Quantum free energy of two quartic wells joined by a spring at T = 1/3

With ħ and Boltzmann's constant 1, H = (p_x² + p_y²)/2 + V on the whole plane, and V = (x − y)² + x⁴ + y⁴. Bound F = −T ln Z, where Z = tr e^(−H/T).

Bounds are rounded outwards (lower ones down, upper ones up), and the gaps between them come from the printed numbers, unless stated otherwise.

Expanded, V = x⁴ + y⁴ + x² − 2xy + y².

Take a Gaussian state centred at 0 with covariances [1/4, 1/16; 1/16, 1/4] in position and [13/12, −1/4; −1/4, 13/12] in momentum. By Wick, ⟨x⁴⟩ = 3/16, ⟨y⁴⟩ = 3/16, ⟨x²⟩ = 1/4, ⟨xy⟩ = 1/16 and ⟨y²⟩ = 1/4, so ⟨H⟩ = 13/12 + 3/16 + 3/16 + 1/4 − 1/8 + 1/4 = 11/6. The covariances' product has eigenvalues (n + ½)² = 1/4, 25/96, and those Bose occupations give the entropy S = Σ[(n + 1)ln(n + 1) − n ln n] ≈ 0.0575. Any state has ⟨H⟩ − TS ≥ F (Gibbs–Bogoliubov), so F ≤ 1.8142.

Oscillator states |n,m⟩ of frequencies 9/4 and 9/4 have ⟨H⟩ = (8/27)n² + (8/27)m² + (403/216)n + (403/216)m + 403/216, whose lowest values are 1.866, 4.028, 4.028, 6.190, 6.782, 6.782. By Peierls's inequality their Boltzmann factors sum to at most Z, so all those with n, m ≤ 17 together give F ≤ 1.8648.

From below, V = (5/3)x² − 2xy + (5/3)y² − 2/9 + P with P = (x² − 1/3)² + (y² − 1/3)² ≥ 0. Dropping P lowers every level, and leaves a harmonic well with floor −2/9, Hessian [10/3, −2; −2, 10/3] and ω² = 4/3, 16/3. The floor plus Σ T ln(2 sinh(ω/2T)), about −0.2222 + 0.5667 + 1.1544, gives F ≥ 1.4989.

Golden–Thompson, tr e^(A+B) ≤ tr e^A e^B, puts F above its classical value: Z ≤ (T/2π) ∫e^(−V/T). The first factor is 0.05305, and interval arithmetic puts the integral at most 1.0091, so F ≥ 0.9758.

Jensen's inequality for paths about their centroid (Feynman–Hibbs) smears V with variance 1/(12T) = 1/4 into x⁴ + y⁴ + (5/2)x² − 2xy + (5/2)y² + 7/8. The same formula then bounds Z from below, with an integral of at least 0.03028, so F ≤ 2.1446.

Another split, picked for its gap in a larger basis, is V = (11/3)x² − 2xy + (11/3)y² − 32/9 + P with P = (x² − 4/3)² + (y² − 4/3)². Now keep P, and let Π project on the harmonic well's states of few quanta. The levels of ΠHΠ bound F from above. Replacing P by the smaller PΠ(ΠPΠ)⁻¹ΠP (Bazley–Fox) bounds it from below, and changes only finitely many harmonic levels, so the rest sum exactly. Gaps are relative to the estimated mean energy above V's minimum, Δ ≈ 1.81.
quanta | states | F ≥ | F ≤ | gap/Δ | time
1 | 3 | 1.737 | 1.883 | 8.1% | <0.01 s
2 | 6 | 1.7937 | 1.8037 | 0.55% | <0.01 s
4 | 15 | 1.79635 | 1.79708 | 0.040% | <0.01 s
6 | 28 | 1.79647 | 1.79660 | 0.0072% | <0.01 s
8 | 45 | 1.7964969 | 1.7965034 | 0.00036% | 0.01 s
12 | 91 | 1.7964984 | 1.7964986 | 1.1×10⁻⁵% | 0.04 s
With 15 states the first levels lie in [1.7990, 1.7996], [3.42, 3.46], [4.37, 4.40], [5.36, 5.43], [6.45, 6.52], [7.12, 7.17]. With the first split, 45 states would leave an unrounded gap of 0.028% of Δ.

These are the bounds on F over a range of temperatures, with each simple method's parameters chosen anew.
T | harmonic: F ≥ | classical: F ≥ | 91 states | Gaussian: F ≤ | Peierls: F ≤ | Hibbs: F ≤
2/3 | 1.367 | 1.178 | [1.727, 1.728] | 1.753 | 1.818 | 1.799
1/3 | 1.498 | 0.975 | [1.796, 1.797] | 1.815 | 1.865 | 2.145
1/6 | 1.509 | 0.683 | [1.799, 1.800] | 1.817 | 1.865 | 3.442
1/12 | 1.509 | 0.440 | [1.799, 1.800] | 1.817 | 1.865 | 8.634